# Anderson's bound from overlapping clusters, with boundary terms: one C–N σ bond and three lone pairs of N-methylformamide with its C1–N bond stretched to 1.70 Å

N-methylformamide (C₂H₅NO, SMILES CNC=O, with its heavy atoms numbered from the left), with its C1–N bond stretched from 1.44 to 1.70 Å. Its heavy atoms lie in the xy plane. We keep 8 electrons in 5 atom-centred combinations of RHF/6-31G* orbitals, and freeze the other 24. They are 1 = sp(O), 2 = sp(C1→N), 3 = sp(N→C1), 4 = p(O), 5 = pz(N). Only the Coulomb integrals (pp|qq) and the larger exchange integrals (pq|pq) are kept, and the mean field of the others is included in h. Off-diagonal elements of h that are smaller than 40 millihartree are dropped.

H = Σ h_pq E_pq + ½ Σ (pq|rs) (E_pq E_rs − δ_qr E_ps), where E_pq = a†_p↑ a_q↑ + a†_p↓ a_q↓. It is defined by these rounded integrals, in units of 10 millihartree, with h_pq = h_qp and (pq|rs) = (qp|rs) = (rs|pq). Any others are zero.
h11 = −375, h22 = −212, h33 = −319, h44 = −338, h55 = −297, h23 = −30, h34 = 4
(11|11) = 87, (11|22) = 14, (11|33) = 19, (11|44) = 70, (11|55) = 22, (22|22) = 71, (22|33) = 45, (22|44) = 15, (22|55) = 33, (33|33) = 88, (33|44) = 22, (33|55) = 61, (44|44) = 74, (44|55) = 25, (55|55) = 60
(14|14) = 10, (35|35) = 5

Proved bounds are rounded outwards, and the gaps between them come from the printed numbers. Means, estimates and other approximate numbers below are rounded one at a time, so a list of them can miss its exact total in the last digit, and one that shows as zero may just be small. The bounds and gains that are used to compare choices come from unrounded coefficients, so a proof with rounded ones can differ from them. Choices that are combined are tuned again together, so their gains do not simply add.

The aim is to bound the lowest energy E of 8 electrons from below. If H is a sum of terms H_c on small clusters, and each has the lowest level e_c, then every H_c − e_c is a sum of squares, and E ≥ Σ e_c. Let z1 = E_11 − 1 be the excess of electrons in orbital 1, S1 its spin, T12 = E_12 + E_21 a hop and P12 = (E_12² + E_21²)/2 a pair hop, and so on.

## A trial state

For an upper bound use a Gutzwiller state ψ. Start from the determinant with these molecular orbitals, given as unnormalized combinations of orbitals 1 to 5:
two electrons in each of (1, 0, 0, 0, 0), (0, 17, 20, 0, 0), (0, 1, 0, 20, 0) and (0, 0, 0, 0, 1)
Expand it in occupations of the original orbitals, and multiply each term by g_p for every doubly occupied p, with g = (1, 0.65, 0.9, 1, 1).
Summing exactly over its determinants gives ⟨z⟩ ≈ (1.00, −0.24, 0.24, 1.00, 1.00) and E ≤ −1561.85.

## Making H short-ranged

Choose a few clusters so that every hop and exchange integral lies in one, preferring those whose couplings are strong and share an orbital: A = {1, 3, 4}, B = {2, 3, 4} and C = {2, 3, 5}. We allow at most four clusters of three orbitals, and stop sooner if an extra one would add little in that respect.
In terms of the z, H has the constant −1222.5, the linear terms −211.5 z1 − 69.5 z2 − 130.5 z3 − 174 z4 − 128.5 z5, and the repulsion ½ Σ J_pq z_p z_q, with J_pq = (pp|qq) − ½ (pq|pq) for p ≠ q and J_pp = (pp|pp). An exchange integral also contributes (pq|pq)(P_pq − 2 S_p·S_q). The repulsion reaches beyond the clusters, so split it into a part that fits inside them and a long-ranged part W(z) that is a sum of squares when the charges add up to zero. The more is kept inside, the less is lost with W. Tuned numerically for clusters that share each term equally, and rounded, the part inside is
−9.3 z1² + 2.1 z2² + 0.9 z3² + 11.3 z4² + 0.5 z5² + 11.1 z1 z3 + 1.9 z1 z4 − 30.5 z2 z3 − 19 z2 z4 − 20.2 z2 z5 − 11.2 z3 z4 − 3.6 z3 z5
Exact elimination shows that the rest, W, is nonnegative for charges that add up to zero. So W(z − m) ≥ 0 for m = (1, −0.2, 0.2, 1, 1), which is near ⟨z⟩ and has the same sum as z. Dropping that square leaves W(z) − W(z − m), which has at most a constant and terms that are linear in z. Since Σ z = 3, we can also take a tuned chemical potential μ = −6.7 from every linear term and put it in the constant, which matters because the number of electrons in a cluster is not fixed. Then
H ≥ −1461.14 − 15.32 z1 + 40.14 z2 − 18.46 z3 − 27.96 z4 − 14.02 z5 − 9.3 z1² + 2.1 z2² + 0.9 z3² + 11.3 z4² + 0.5 z5² + 11.1 z1 z3 + 1.9 z1 z4 − 30.5 z2 z3 − 19 z2 z4 − 20.2 z2 z5 − 11.2 z3 z4 − 3.6 z3 z5 − 20 S1·S4 + 10 P14 − 30 T23 + 4 T34 − 10 S3·S5 + 5 P35

## Equal shares

Divide each term about equally among the clusters that contain it:
HA = −15.32 z1 − 6.2 z3 − 14 z4 − 9.3 z1² + 0.3 z3² + 5.7 z4² + 11.1 z1 z3 + 1.9 z1 z4 − 20 S1·S4 + 10 P14 − 5.6 z3 z4 + 2 T34
HB = 20.1 z2 − 6.2 z3 − 13.96 z4 + 1.1 z2² + 0.3 z3² + 5.6 z4² − 15.3 z2 z3 − 15 T23 − 19 z2 z4 − 5.6 z3 z4 + 2 T34
HC = 20.04 z2 − 6.06 z3 − 14.02 z5 + z2² + 0.3 z3² + 0.5 z5² − 15.2 z2 z3 − 15 T23 − 20.2 z2 z5 − 3.6 z3 z5 − 10 S3·S5 + 5 P35

| cluster | lowest level, rounded down, with its three best numbers of electrons |
| --- | --- |
| A | −31.33 with 4 (singlet); −31.36 with 5 (doublet); −31.42 with 6 (singlet) |
| B | −32.84 with 0 (singlet); −32.85 with 4 (singlet); −32.96 with 6 (singlet) |
| C | −37.16 with 0 (singlet); −37.27 with 4 (singlet); −37.24 with 6 (singlet) |

So E ≥ −1461.14 − 31.42 − 32.96 − 37.27 = −1562.79.

## Where the clusters disagree

The bound can be low because we dropped a square, or because the separate ground states of the clusters fail to fit together into one state of all the electrons. To fit, they must at least agree about the orbitals that they share. We compare seven types of operator on those orbitals: charges, squared charges, products of charges, hops, spin couplings, pair hops and hops times charges, by which we mean (z_p + z_q) T_pq. Here are the means in those ground states, for up to three operators of each type, on which they differ most.

| operator | in each cluster | in ψ |
| --- | --- | --- |
| z2 | 1.00 in B, −0.18 in C | −0.24 |
| z3 | 1.00 in A, 1.00 in B, 0.18 in C | 0.24 |
| z2² | 1.00 in B, 0.40 in C | 0.42 |
| z3² | 1.00 in A, 1.00 in B, 0.40 in C | 0.42 |
| z2 z3 | 1.00 in B, −0.40 in C | −0.42 |
| T23 | 0.00 in B, 1.91 in C | 1.88 |
| S2·S3 | 0.00 in B, −0.45 in C | −0.44 |
| P23 | 0.00 in B, 0.36 in C | 0.34 |

Adding x times an operator to one cluster and taking it from another leaves the sum unchanged. To first order it raises the bound by x times the difference of the means, so it should be added where its mean is larger. But that holds only until another level of a cluster becomes its lowest, which can be almost at once, as tuning μ tends to leave two levels nearly tied. So the means are only a guide. Even operators that aren't in H can be moved.

Here is the bound when some types of operator may be moved in the best way, with μ and the split of the repulsion tuned again each time (computed, not proved). With exactly equal shares it is about −1562.59, and all the types together would give about −1561.91. To find which of them matter, add them one at a time, best first. Stop at four, or once all the rest would gain less than 1 millihartree or 8% of the remaining gap to the upper bound. Besides rounding, two things can make a proof fall short of these bounds: its tuning favours small coefficients, and leaves W a safety margin.

Alone: charges, −1561.91; squared charges, −1562.30; products of charges, −1562.55; hops, −1562.52; spin couplings, −1562.54; pair hops, −1562.58; hops times charges, −1562.53. Take the charges.

## A second bound

Tuned again for that choice, and rounded, the part inside is
−5.7 z1² + 24.7 z2² + 0.3 z3² + 21.1 z4² + 6.1 z5² − 27.4 z1 z3 + 11.4 z1 z4 − 9.4 z2 z3 − 25.6 z3 z4 − 7.4 z3 z5
Exact elimination shows that the new W is also nonnegative for charges that add up to zero. With the same m, and μ = 9.4,
H ≥ −1403.484 − 40.42 z1 − 10.34 z2 + 26.6 z3 − 66.48 z4 − 36.52 z5 − 5.7 z1² + 24.7 z2² + 0.3 z3² + 21.1 z4² + 6.1 z5² − 27.4 z1 z3 + 11.4 z1 z4 − 9.4 z2 z3 − 25.6 z3 z4 − 7.4 z3 z5 − 20 S1·S4 + 10 P14 − 30 T23 + 4 T34 − 10 S3·S5 + 5 P35

Letting the charges move, and rounding, gives
HA = −40.42 z1 + 40 z3 − 39 z4 − 5.7 z1² + 0.1 z3² + 10.6 z4² − 27.4 z1 z3 + 11.4 z1 z4 − 20 S1·S4 + 10 P14 − 12.8 z3 z4 + 2 T34
HB = −5.2 z2 − 4 z3 − 27.48 z4 + 12.3 z2² + 0.1 z3² + 10.5 z4² − 4.7 z2 z3 − 15 T23 − 12.8 z3 z4 + 2 T34
HC = −5.14 z2 − 9.4 z3 − 36.52 z5 + 12.4 z2² + 0.1 z3² + 6.1 z5² − 4.7 z2 z3 − 15 T23 − 7.4 z3 z5 − 10 S3·S5 + 5 P35

| cluster | lowest level, rounded down, with its three best numbers of electrons |
| --- | --- |
| A | −63.29 with 4 (singlet); −63.26 with 5 (doublet); −63.22 with 6 (singlet) |
| B | −40.98 with 4 (singlet); −40.95 with 5 (doublet); −31.28 with 6 (singlet) |
| C | −54.3 with 4 (singlet); −54.34 with 5 (doublet); −44.56 with 6 (singlet) |

So E ≥ −1403.484 − 63.29 − 40.98 − 54.34 = −1562.094.

The lower bound is at most 0.25 below the upper bound. Evaluating each nonnegative part in ψ shows where that slack lies.

| part | slack |
| --- | --- |
| the dropped square W(z − m) | 0.06 |
| cluster A, above its lowest level | 0.06 |
| cluster B, above its lowest level | 0.03 |
| cluster C, above its lowest level | 0.09 |
| rounding of the total and of the rows above | 0.01 |

## Result

So, rounding outwards, −1562.10 ≤ E ≤ −1561.85 is proved for this Hamiltonian. The window is 0.25 wide (about 2.5 millihartree). Diagonalizing in floating point gives E ≈ −1561.91, which isn't part of the proof.